Two protons and five neutrons in the 0d5/2 shell with J = 0 and J = 2 pairing: bounds on the lowest I = 5/2, T = 3/2 level

Two protons and five neutrons occupy one j = 5/2 orbit, a finite basis of 12 states, as in the simplest model of ²³Ne on a ¹⁶O core. In MeV,
H = −n₀ − 0.25 n₂,
where n_J counts the pairs of angular momentum J = 0, …, 5 (isospin 1 for even J, 0 for odd). Bound E, the lowest of the two levels with total spin I = 5/2 and isospin T = 3/2.

Bounds are rounded outwards (lower ones down, upper ones up). Gaps and percentages come from the printed numbers.

⟨H⟩ depends only on the mean n_J ≥ 0, so minimizing it under any conditions that every state obeys bounds E from below. There are 7·6/2 = 21 pairs, so E ≥ 21·(−1) = −21. Written as a sum over pairs, T² fixes Y = n₀ + n₂ + n₄ at T(T + 1)/2 + 3·7·5/8 = 15. Likewise I² fixes X = 2 n₁ + 6 n₂ + 12 n₃ + 20 n₄ + 30 n₅ at I(I + 1) + 7·5·j(j + 1) = 35/4 + 1225/4 = 315. These sum rules give −8.250, at n₀ = 33/4, n₄ = 27/4 and n₅ = 6.

The square of the rank-k multipole operator (k = 2, …, 5) can't be negative. Recoupled into pairs, it is G_k = 7 + 2 Σ R_k(J) n_J ≥ 0, with R_k(J) = −6(−1)^J{5/2 5/2 J; 5/2 5/2 k} (a 6j symbol). The isovector one (k ≥ 1) is G′_k = 21 + 2 (Σ_(J even) − 3 Σ_(J odd)) R_k(J) n_J ≥ 0. The five holes form pairs too. In a channel of w = 2J + 1 (singlet) or 3(2J + 1) (triplet) states, reordering the operators counts h_J = n_J + w(1 − 2·7/12) ≥ 0 of them, so n₀ ≥ 1/2, n₁ ≥ 1/2, n₂ ≥ 5/2, n₃ ≥ 7/6, n₄ ≥ 9/2 and n₅ ≥ 11/6. The SO(5) quasi-spin Casimir gives n₀ = [(7 − v)(11 − v)/4 + t(t + 1) − 15/4]/6 at seniority v and reduced isospin t. State counting allows (v, t) = (1, 1/2) and (3, 1/2), with n₀ = 2 and 5/6, so 5/6 ≤ n₀ ≤ 2.

Of these 17 inequalities the minimum violates eight. Each step imposes the violated one that raises the bound most. Only the closest runners-up are named, and bounds come from the unrounded minima.
1. Imposing n₀ ≤ 2 gives E ≥ −4.233, at n₀ = 2, n₂ = 125/14, n₄ = 57/14 and n₅ = 6. In its place, G₅ (which was −9.8) would give −4.952, G₃ (which was −14) would give −5.698 and G′₁ (which was −19) would give −6.141.
2. G′₁ = 21 − (70 n₀ − 186 n₁ + 46 n₂ − 66 n₃ − 10 n₄ + 150 n₅)/35 is −135/7 there. Imposing G′₁ ≥ 0 gives E ≥ −3.479, at n₀ = 2, n₁ ≈ 1.51, n₂ ≈ 5.92, n₄ ≈ 7.08 and n₅ ≈ 4.49. In its place, G₅ (which was −3.5) would give −3.590, n₃ ≥ 7/6 would give −3.858 and n₁ ≥ 1/2 would give −3.983.
3. Imposing n₃ ≥ 7/6 gains nothing, but moves the minimum to n₀ = 2, n₁ ≈ 0.757, n₂ ≈ 5.92, n₃ = 7/6, n₄ ≈ 7.08 and n₅ ≈ 4.08.
4. G₅ = 7 − (462 n₀ − 330 n₁ + 165 n₂ − 55 n₃ + 11 n₄ − n₅)/231 is −0.19 there. Imposing G₅ ≥ 0 gives E ≥ −3.446, at n₀ = 2, n₁ = 75/91, n₂ = 526/91, n₃ = 7/6, n₄ = 657/91 and n₅ ≈ 4.01.
Now all 17 hold, and G′₁ is no longer tight. The linear program's multipliers give a certificate, in which no term after the first is negative in this sector. Using Σ n_J = 21,
H = −627/182 + (6/13) (2 − n₀) + (45/364) h₃ + (33/182) G₅ + (37/364) (Y − 15) + (47/5096) (X − 315) ≥ −627/182.
Leaving out one group at a time, the linear program falls to −3.676 without seniority, to −3.479 without the hole pairs and to −3.479 without the odd-rank G_k, and can spare the G′_k or the even-rank G_k.

Trial states in this sector bound E from above. The one of seniority 1, with n_J ≈ 2.00, 0.86, 4.64, 2.00, 8.36, 3.14, gives E ≤ −3.160. One of greatest G₂, with n_J ≈ 1.77, 1.11, 5.09, 1.52, 8.14, 3.38, gives E ≤ −3.040. The best I = 5/2, T = 3/2 vector in 9 determinants (10 ms), with n_J ≈ 1.99, 0.90, 4.70, 1.90, 8.31, 3.20, gives E ≤ −3.167. The best vector's excess of 0.279 MeV over −3.446 comes from the certificate's terms (multiplier times value in the unrounded state), led by (33/182)·1.01 for G₅ (66%) and (45/364)·0.729 for h₃ (32%).

For O of the form a†a†a† (T1) or a†a†a (T2), the three-body terms of O†O + OO† ≥ 0 cancel, which leaves 25 matrix conditions on the n_J, of size ≤ 6. Step 4 violates seven, above all T2 at rank 7/2 and isospin 1/2. That one implies −99 n₀ + 233 n₁ − 37 n₂ + 164 n₃ + 23 n₄ − 69 n₅ ≥ 0, where step 4 has −139, and this cut alone gives −3.322. With all 25, a minimum (uncertified) has n_J ≈ 2.00, 0.91, 5.13, 1.53, 7.87, 3.55.
conditions | E ≥ | gap | time
sum rules | −8.250 | 554% | <1 ms
linear program | −3.446 | 30% | 2 ms
+ T1 | −3.395 | 25% | 20 ms
+ T2 | −3.283 | 13% | 50 ms
Gaps to the upper bound are shares of the 0.917 MeV of binding below −2.250, the mean energy of all T = 3/2 states. So −3.283 ≤ E ≤ −3.167 MeV, with the lower bound from the T2 row, whose own certificate isn't printed.

Adding ⟨H⟩ ≤ −3.16 and extremizing each n_J encloses its mean in the true lowest state.
J | linear program | + T1, T2
0 | 1.50 to 2.00 | 1.78 to 2.00
1 | 0.50 to 1.40 | 0.52 to 1.24
2 | 4.64 to 6.63 | 4.64 to 5.50
3 | 1.16 to 2.56 | 1.16 to 2.53
4 | 6.87 to 8.36 | 7.71 to 8.36
5 | 2.94 to 4.08 | 2.95 to 3.66
An average state of this isospin has n₀ = 1, so the lowest one has at least 1.7 times as many J = 0 pairs.